A sum of squares for a Heisenberg magnet on a graph of seven sites and ten bonds

Site i has spin sᵢ and spin vector Sᵢ (ħ = 1). Enclose the lowest eigenvalue E₀ of
  (a) H = 2S₁·S₂ + 3S₂·S₃ + 3S₂·S₄ + 5S₂·S₅ + 2S₃·S₅ + 3S₃·S₆ + 2S₄·S₅ + 3S₄·S₆ + 5S₅·S₆ + 2S₆·S₇, with all spins 1/2
  (b) H = S₁·S₂ + S₂·S₃ + S₂·S₄ + S₂·S₅ + S₃·S₅ + S₃·S₆ + S₄·S₅ + S₄·S₆ + S₅·S₆ + S₆·S₇, with all spins 1/2

Bounds are rounded outwards (lower ones down, upper ones up). Percentages come from the rounded numbers as printed.

(a) The aim is to write the energy as a constant plus squares A†A, whose means cannot be negative. Write [i j] for 4Sᵢ·Sⱼ. For spins ½, [i j]² = 3 − 2[i j] and [i j][j k] + [j k][i j] = 2[i k]. H is unchanged by the site permutations (3 4) and (1 7)(2 6). Average the ground state over the group that these generate, and write ≃ between operators that then have equal means. Let K = 4H ≃ 4[1 2] + 12[2 3] + 10[2 5] + 4[3 5], and take
  A₁ = 1 − [3 7] − [4 7] − 2[5 7] − 2[6 7]
    A₁² = 31 − 4[3 7] − 4[4 7] − 12[5 7] − 12[6 7] + 2[3 4] + 4[3 5] + 4[3 6] + 4[4 5] + 4[4 6] + 8[5 6] ≃ 31 − 8[1 3] − 12[1 5] − 12[1 2] + 2[3 4] + 8[3 5] + 8[2 3] + 8[2 5]
  A₂ = 4 + [2 5] + [5 6]
    A₂² = 22 + 6[2 5] + 6[5 6] + 2[2 6] ≃ 22 + 12[2 5] + 2[2 6]
  A₃ = 13 + 2[3 6] + 2[4 6] + 3[5 6] + 2[6 7]
    A₃² = 232 + 44[3 6] + 44[4 6] + 60[5 6] + 44[6 7] + 8[3 4] + 12[3 5] + 8[3 7] + 12[4 5] + 8[4 7] + 12[5 7] ≃ 232 + 88[2 3] + 60[2 5] + 44[1 2] + 8[3 4] + 24[3 5] + 16[1 3] + 12[1 5]
Let W = A₁² + A₂² + A₃², and compare it with the energy term by term:
operator | coefficient in W | in 8K
[1 2] | −12 + 44 = 32 | 32
[2 3] | 8 + 88 = 96 | 96
[2 5] | 8 + 12 + 60 = 80 | 80
[3 5] | 8 + 24 = 32 | 32
[1 3] | −8 + 16 = 8 | 0
[1 5] | −12 + 12 = 0 | 0
[3 4] | 2 + 8 = 10 | 0
[2 6] | 2 | 0
1 | 31 + 22 + 232 = 285 | 0
So 8K ≃ W − 285 − 8[1 3] − 10[3 4] − 2[2 6]. As ⟨W⟩ ≥ 0 and each bracket is −3 or 1, 4E₀ ≥ (−285 − 8 − 10 − 2)/8 = −305/8 = −38.125.

For an upper bound, take the state with
  S₃ + S₄ + S₅ (spin 3/2) and S₂ + S₆ (spin 1) coupled to spin 1/2 up, with scalar product −5/2 and ⟨S₂ᶻ⟩ = ⟨S₆ᶻ⟩ = −1/6, ⟨S₃ᶻ⟩ = ⟨S₄ᶻ⟩ = ⟨S₅ᶻ⟩ = 5/18
  S₁ᶻ = S₇ᶻ = 1/2
In a group of sites at its largest spin p, Sᵢ acts as sᵢ/p times the group's spin, and an inner bond gives sᵢsⱼ. The moments follow from a rule: if spins p and q are coupled to total spin S with Sᶻ = S, the first has the mean z component [S(S+1) + p(p+1) − q(q+1)]/(2S + 2). A bond between separate factors of the state gives ⟨Sᵢᶻ⟩⟨Sⱼᶻ⟩. This gives ⟨H⟩ = 2·(1/2)·(−1/6) + 3·(−5/12) + 3·(−5/12) + 5·(−5/12) + 2·(1/4) + 3·(−5/12) + 2·(1/4) + 3·(−5/12) + 5·(−5/12) + 2·(−1/6)·(1/2) = −17/2 = −8.5.

Hence −9.5313 ≤ E₀ ≤ −8.5, a gap of 12% of the trial energy's depth below the spectrum's mean (at 0). Numerically (uncertified) E₀ ≈ −9.0108, so the lower bound has 50% of the slack.

(b) Average as before. Let K = 4H ≃ 2[1 2] + 4[2 3] + 2[2 5] + 2[3 5], and take
  A₁ = 1 − [3 7] − [4 7] − [5 7]
    A₁² = 10 − 4[3 7] − 4[4 7] − 4[5 7] + 2[3 4] + 2[3 5] + 2[4 5] ≃ 10 − 8[1 3] − 4[1 5] + 2[3 4] + 4[3 5]
  A₂ = 4 + [3 6] + [4 6] + [5 6] + [6 7]
    A₂² = 28 + 6[3 6] + 6[4 6] + 6[5 6] + 6[6 7] + 2[3 4] + 2[3 5] + 2[3 7] + 2[4 5] + 2[4 7] + 2[5 7] ≃ 28 + 12[2 3] + 6[2 5] + 6[1 2] + 2[3 4] + 4[3 5] + 4[1 3] + 2[1 5]
Let W = A₁² + 2A₂²:
operator | in W | in 6K
[1 2] | 2·6 = 12 | 12
[2 3] | 2·12 = 24 | 24
[2 5] | 2·6 = 12 | 12
[3 5] | 4 + 2·4 = 12 | 12
[1 3] | −8 + 2·4 = 0 | 0
[1 5] | −4 + 2·2 = 0 | 0
[3 4] | 2 + 2·2 = 6 | 0
1 | 10 + 2·28 = 66 | 0
So 6K ≃ W − 66 − 6[3 4]. Thus 4E₀ ≥ (−66 − 6)/6 = −12.

For an upper bound, take 2a − 2b + c − d, where a = (1,2)(3,5)(4,6), b = (1,2)(4,5)(6,7), c = (2,4)(3,5)(6,7), d = (1,2)(3,4)(5,7) are products of singlets (↑↓ − ↓↑)/√2, with the free spin up. Between two of them, Sᵢ·Sⱼ is −3/4 or 3/4 times the overlap if their bonds link i to j in an odd or even number of steps, and otherwise 0. So
  ⟨a|H|a⟩ = (3/4)(−1 − 1 − 1) = −9/4
  ⟨a|b⟩ = −1/4, ⟨a|H|b⟩ = (−3/16)(−1 − 1 − 1 − 1 − 1 + 1 − 1) = 15/16
  ⟨a|c⟩ = 1/4, ⟨a|H|c⟩ = (3/16)(−1 − 1 − 1 − 1 − 1) = −15/16
  ⟨a|d⟩ = 1/4, ⟨a|H|d⟩ = (3/16)(−1 − 1 + 1 + 1 − 1 − 1 + 1) = −3/16
  ⟨b|H|b⟩ = (3/4)(−1 − 1 − 1) = −9/4
  ⟨b|c⟩ = −1/4, ⟨b|H|c⟩ = (−3/16)(−1 − 1 − 1 + 1 − 1 − 1 − 1) = 15/16
  ⟨b|d⟩ = −1/4, ⟨b|H|d⟩ = (−3/16)(−1 + 1 + 1 − 1 − 1 + 1 − 1) = 3/16
  ⟨c|H|c⟩ = (3/4)(−1 − 1 − 1) = −9/4
  ⟨c|d⟩ = −1/8, ⟨c|H|d⟩ = (−3/32)(−1 + 1 − 1 − 1 − 1 − 1 + 1 + 1 + 1 − 1) = 3/16
  ⟨d|H|d⟩ = (3/4)(−1) = −3/4
and ⟨H⟩ = [4·(−9/4) − 8·(15/16) + 4·(−15/16) − 4·(−3/16) + 4·(−9/4) − 4·(15/16) + 4·(3/16) − 9/4 − 2·(3/16) − 3/4]/[4 − 8·(−1/4) + 4·(1/4) − 4·(1/4) + 4 − 4·(−1/4) + 4·(−1/4) + 1 − 2·(−1/8) + 1] = −279/98 ≤ −2.8469.

Hence −3 ≤ E₀ ≤ −2.8469, a gap of 5.4% of the trial energy's depth below the spectrum's mean (at 0). Numerically E₀ ≈ −2.9279, so the upper bound has 53% of the slack.